The mean square radius and contact density of a donor with a central-cell attraction, for l = 0

One particle moves in the 3D continuum with H = −½∇² + V, where V = −1/r − exp(−r)/r. Its lowest state with angular momentum l = 0 is ψ, with energy E₀. Enclose the mean square radius ⟨r²⟩ and the contact density 2π|ψ(0)|², using trial functions that are exp(−κr) times a polynomial of n terms. Bounds are rounded outwards. Widths are taken from the printed bounds; other table entries, intermediate steps and diagnostics use unrounded values.

The bound τ is rounded up, except where it multiplies another number. The table's energies E and the margin after “within” are rounded up too.

The exponential is at most 1, so V ≥ −2/r, and the second l = 0 level is at least that Coulomb problem's, β = −1/2.

Take the radial trial function φ = g = exp(−2r). Averages over the density g²r² are [rᵏ exp(−μr)] = 32(k + 2)!/(4 + μ)^(k + 3). Hφ = hg, with h = 1/r − 2 − exp(−r)/r. So E = [h] = 2 − 2 − 32/25 = −32/25 = −1.28, and [h²] = 8 − 8 + 4 − 64/5 + 128/25 + 16/3 = 124/75 ≈ 1.65333, which before rounding leaves the variance σ² ≈ 0.014933. By Temple and Eckart, φ's angle to ψ has tan θ ≤ τ = σ/(β − E) = 0.12220/0.78000 ≈ 0.1567.

A small angle alone does not bound an unbounded A. But expanding ⟨ψ|A|φ⟩ about either state shows that their means differ by at most τ(Δ + Δ_ψ), where Δ and Δ_ψ are the standard deviations of A in φ and ψ. For A = r², φ has ⟨A⟩ = 3/4 = 0.75 and ⟨A²⟩ = 45/32, so Δ = 0.9186. The gap limits ψ's spread: Aψ's excited part has the energy ½⟨A′²⟩, so Δ_ψ² ≤ ⟨A′²⟩/(2(β − E)) = 2.564⟨r²⟩. The unknown X = ⟨r²⟩ then obeys X ≤ 0.8939 + 0.2509√X, so X ≤ 1.165. From below, A ≥ 0 is enough (Weinhold): ⟨A⟩ ≥ ⟨ψ|A|φ⟩²/0.7500 ≥ (0.7500 − 0.1567×0.9186)²/(0.7500(1 + τ²)) ≈ 0.4780.

Schwinger's identity gives 2π|ψ(0)|² = ⟨V′⟩, so take A = V′ = 1/r² + (1/r² + 1/r) exp(−r), which lies between 0 and 2/r² ≤ 16T by Hardy's inequality. For l = 0, the kinetic energy T obeys T/2 − 2/r ≥ −4, so T ≤ 2(H + 4). The error δ = φ − ψ cos θ has ‖δ‖² ≤ τ²/(1 + τ²) = 0.0240 and, by Temple, ⟨δ|H − E₀|δ⟩ = E − E₀ ≤ σ²/(β − E) = 0.019146. So ⟨δ|T|δ⟩ ≤ 2(0.0191 + 0.0240×2.720) ≈ 0.169. In φ, ⟨A⟩ = 392/25 = 15.68, and since √⟨A⟩ is a norm, cos θ √⟨A⟩ in ψ is within 1.65 of 3.960. That gives [5.3, 32.2] for 2π|ψ(0)|².

Each row takes the round κ with the least τ, in a range set by a numerical estimate of ⟨r⟩, with round coefficients up to n = 2 and Ritz vectors beyond, all evaluated in exact rationals. The times leave out the search:
n | κ | ms | E | σ | τ | ⟨r²⟩ in φ | in ψ | ⟨V′⟩ in φ | in ψ
1 | 2 | 0.2 | −1.28000 | 0.122 | 0.157 | 0.7500 | [0.47, 1.17] | 15.68 | [5.3, 32.2]
2 | 2 | 0.9 | −1.28389 | 0.0961 | 0.123 | 0.7868 | [0.55, 1.12] | 14.92 | [6.6, 27.0]
3 | 2 | 1 | −1.28711 | 0.0135 | 0.0171 | 0.8843 | [0.845, 0.930] | 14.15 | [12.8, 15.6]
4 | 2 | 2 | −1.28711 | 0.00993 | 0.0127 | 0.8837 | [0.855, 0.918] | 14.15 | [13.1, 15.2]
6 | 9/4 | 5 | −1.28711 | 0.000807 | 0.00103 | 0.8840 | [0.8816, 0.8868] | 14.16 | [14.07, 14.24]
8 | 9/4 | 8 | −1.28711 | 4.47×10⁻⁵ | 5.69×10⁻⁵ | 0.88402 | [0.88388, 0.88417] | 14.1562 | [14.1516, 14.1608]
12 | 7/3 | 16 | −1.28711 | 2.73×10⁻⁷ | 3.48×10⁻⁷ | 0.8840159 | [0.8840151, 0.8840169] | 14.156197 | [14.156169, 14.156225]

The last intervals are 0.00020% and 0.00040% of their middles wide. Finite differences (uncertified) give ⟨r²⟩ = 0.8840 and 2π|ψ(0)|² = 14.16, and the rest of the spectrum from −0.183, so β keeps 71% of the gap. The worked φ's true tan θ is 0.066, against 0.16. For ⟨r²⟩, the true Δ_ψ is 1.13, against the last row's bound of 1.50. The worked φ's own value at the origin would give 16.00, and its ⟨V′⟩ is 15.68.